Pairing of 9 active electrons in levels of a periodic 6×6 tight-binding lattice: quasi-spin bounds

Above one frozen level, the model keeps five levels at ε = 0, 1, 2, 3, 4 (in model units), with room for 4, 4, 4, 10, 4 time-reversed pairs. Of the 9 electrons, one in level 5 stays unpaired (seniority 1), and its fixed energy 4 is left out. With p_j pairs in level j, and S₊ = Σ S_j₊ creating a pair in any state,
H = 2 p₂ + 4 p₃ + 6 p₄ + 8 p₅ − G S₊S₋, G = 0.8.
Bound the lowest energy E in this sector.

Bounds are rounded outwards (lower ones down, upper ones up), and the terms that go into them to the safe side. Gaps come from the printed numbers, unless stated otherwise.

Blocking leaves Ω = 4, 4, 4, 10, 3 places for 4 pairs. The levels are quasi-spins 2, 2, 2, 5, 3/2, with S_j₊S_j₋ = p_j(Ω_j − p_j + 1). The Fermi sea p = (4, 0, 0, 0, 0) gives E ≤ 0 − 0.8·(4·1) = −3.2. The total quasi-spin is ≤ 25/2, so its Casimir gives S₊S₋ ≤ 4·22 = 88 and E ≥ 0 − 0.8·88 = −70.4. The state φ that attains 88 fills each level to 4/25, and has energy (4/25)·108 − 70.4 ≤ −53.1.

Pair vibrations (RPA). Close the lowest level, with four pairs and energy 0. Let b = S_j₋/√Ω_j above and S_j₊/√Ω_j below. Then b†b is at most the number of excitations and [b, b†] ≤ 1, so Bogoliubov's sum of squares for true bosons, if stable, still bounds H from below. Give the bosons the coupling 0.085, and bound the other 0.715 of G by the Casimir. The modes solve
4/z + 4/(2 − z) + 4/(4 − z) + 10/(6 − z) + 3/(8 − z) = 1/0.085.
At z = 0.89 the left side is at most 4.4944 + 3.6037 + 1.2862 + 1.9570 + 0.4220 < 1/0.085, so this chemical potential is stable, and the root below that is ≤ 0.89. Its shift from the closed level gives the zero-point energy, so E ≥ 0 − (0.89 − 0) − 0.715·88 ≥ −63.9.

Schur complement. The state φ draws 4 of 25 places without replacement, so its energy variance is (4·21/24)·[632/25 − (108/25)²] ≤ 23.17. Orthogonal to φ the quasi-spin is ≤ 23/2, so S₊S₋ ≤ 3·21 and H ≥ 0 − 0.8·63 = −50.4. The lower root of (−53.12 − E)(−50.4 − E) = 23.17 gives E ≥ −56.77.

Two-level pieces. Write H as a sum of four pieces, each with one step of the spectrum and a share of G, so that E is at least the sum of their minima. With q pairs above level k, a piece is tridiagonal in q, for two quasi-spins that Perron–Frobenius makes maximal.
k | piece | quasi-spins | q | lowest ≥
1 | 2 q − 0.216 S₊S₋ | 2, 21/2 | 0 to 4 | −12.706
2 | 2 q − 0.24 S₊S₋ | 4, 17/2 | 0 to 4 | −16.229
3 | 2 q − 0.24 S₊S₋ | 6, 13/2 | 0 to 4 | −17.540
4 | 2 q − 0.104 S₊S₋ | 11, 3/2 | 0 to 3 | −8.574
Piece 1 has diagonal (−0.864, −3.832, −5.936, −7.176, −7.552) and off-diagonal −0.216·(√84, √240, √342, √288). Shifted by 12.706, its pivots are 11.8, 8.54, 5.46, 2.61, 0.00025 > 0.
Piece 2 has diagonal (−4.8, −6.4, −7.04, −6.72, −5.44) and off-diagonal −0.24·(√340, 24, √630, √448). Shifted by 16.229, its pivots are 11.4, 8.12, 5.10, 2.39, 0.014 > 0.
Piece 4 has diagonal (−7.904, −4.552, −0.784, 3.4) and off-diagonal −0.104·(√228, √240, √126). Shifted by 8.574, its pivots are 0.670, 0.341, 0.185, 4.6 > 0.
Summing all four, E ≥ −55.05.

Barta. No off-diagonal element of H is positive, so E is at least the least local energy Hψ/ψ of any ψ > 0. With the amplitude Π x_j^p_j on each placement of the 4 pairs, Hψ/ψ = Σ 2ε_j p_j − G[4 + (Σ p_j/x_j)(Σ (Ω_j − p_j) x_j)]. For x = 1, 0.8891, 0.8003, 0.7276, 0.6669, the five lowest of the 69 fillings p and the highest are
(0, 0, 0, 4, 0): 24 − 0.8·(4 + 5.49753·17.1239) ≥ −54.512
(4, 0, 0, 0, 0): 0 − 0.8·(4 + 4·16.0343) ≥ −54.510
(0, 0, 0, 1, 3): 30 − 0.8·(4 + 5.87281·17.306) ≥ −54.508
(0, 0, 4, 0, 0): 16 − 0.8·(4 + 4.99813·16.8331) ≥ −54.508
(0, 4, 0, 0, 0): 8 − 0.8·(4 + 4.49894·16.4779) ≥ −54.507
(2, 0, 0, 0, 2): 16 − 0.8·(4 + 4.998951·16.7005) ≥ −53.988
So E ≥ −54.512.

The projected BCS state (S₁₊ + 0.89 S₂₊ + 0.8 S₃₊ + 0.73 S₄₊ + 0.67 S₅₊)⁴|blocked⟩/4! has a squared norm of about 2301, the t⁴ coefficient of (1 + t)⁴ (1 + 0.7921 t)⁴ (1 + 0.64 t)⁴ (1 + 0.5329 t)¹⁰ (1 + 0.4489 t)³. It has ⟨p⟩ ≈ 0.922, 0.759, 0.632, 1.34, 0.345 and, from unrounded values, Σ 2ε_j⟨p_j⟩ ≤ 14.8573 and ⟨S₊S₋⟩ ≥ 86.4708, so E ≤ 14.8573 − 0.8·86.4708 ≤ −54.319. Barta's least and greatest local energies Hψ/ψ for a converged ψ > 0 (69 components, 20 ms) give −54.321 ≤ E ≤ −54.320, with ⟨p⟩ ≈ 0.920, 0.763, 0.637, 1.34, 0.341. That upper bound is a gain of 51.12 on the sea, of which this projected state misses 0.0020%.

The column G = 0.8 gives the gap from each lower bound above to −54.320, as a share of that gain. The other two use their own gains, and retuned, unrounded bounds.
method | G = 0.2 | G = 0.8 | G = 3.2 | time
Casimir | 269% | 31% | 6.7% | <1 ms
bosons | 71% | 19% | 4.1% | 0.1 s
Schur | 196% | 4.8% | 0.030% | <1 ms
two-level pieces | 35% | 1.4% | 0.076% | 60 ms
Barta | 18% | 0.38% | 0.017% | 30 ms